Onsager's bound for 52 ions in a round harmonic trap

52 classical point ions move in three dimensions: 8 of kind A (charge q = 1, stiffness s = 1), 40 of kind B (charge q = 1, stiffness s = 6) and 4 of kind C (charge q = 1, stiffness s = 8). A pair at distance r has the energy qq′/r, and the trap gives each particle qsρ²/2, where ρ is its distance from the centre. Enclose the lowest energy E₀.

Bounds are rounded outwards (lower ones down, upper ones up). Percentage gaps come from the printed bounds.

Onsager's idea is to smear each charge over a ball of radius a. By Newton's theorem that can only lower the repulsions, and it adds the self-energy 3q²/(5a). The result is a charged fluid, whose energy is convex in its density, so it can't lie below the fluid's equilibrium.

The fluid. A layer that encloses the charge y balances at ρ³ = y/s, and adds (3/2)(sy²)^(1/3) per unit charge, whose integral is 0.9(sy⁵)^(1/3). Stiffer kinds lie inside, with empty gaps between them.
kind | y | ρ | energy
C | 0 to 4 | 0 to 0.794 | 18.143
B | 4 to 44 | 0.874 to 1.943 | 880.354
A | 44 to 52 | 3.53 to 3.733 | 158.452
The total is 1056.949.

Smearing also raises a particle's trap energy by (3/10)qsa². The two costs are least at a³ = q/s, when the ball has the fluid's density, and then total 0.9q²/a. The table uses the unrounded a.
kind | a | cost each | cost in all
A | 1 | 0.9 | 7.200
B | 0.5503 | 1.63541 | 65.416
C | 0.5 | 1.8 | 7.200
Subtracting 79.816 gives E₀ ≥ 977.13.

The best of 300 numerical descents gives 977.13 ≤ E₀ ≤ 982.84. Its particles lie at these ρ:
kind | fluid | crystal | 2a | median distance to the nearest particle of any kind
A | 3.53–3.73 | 8 at 3.59 | 2.00 | 2.14
B | 0.87–1.94 | 3 at 0.84–0.86, 37 at 1.50–1.62 | 1.10 | 0.87
C | 0.00–0.79 | 4 at 0.55–0.56 | 1.00 | 0.80

Overlapping balls account for 4.9% of the gap (uncertified, from unrounded values): 116 BB pairs within 1.10, the closest at 0.85 (4.4%); 14 BC pairs within 1.05, the closest at 0.86 (0.2%) and 4 CC pairs within 1.00, the closest at 0.80 (0.3%). The rest is the smeared crystal's energy above the fluid's. Relative to the correlation energy, 74.11, by which the crystal undercuts the 1056.949 of the fluid, the gap is 7.7%. Other shapes, each at its best size, do no better:
smearing | lower bound | gap
hollow spheres | 973.14 | 13%
Gaussian clouds | 974.42 | 11%
balls of one radius, 0.571 | 974.92 | 11%

By the virial theorem the trap holds a third of E₀, so in any ground state its energy is between 325.71 and 327.62.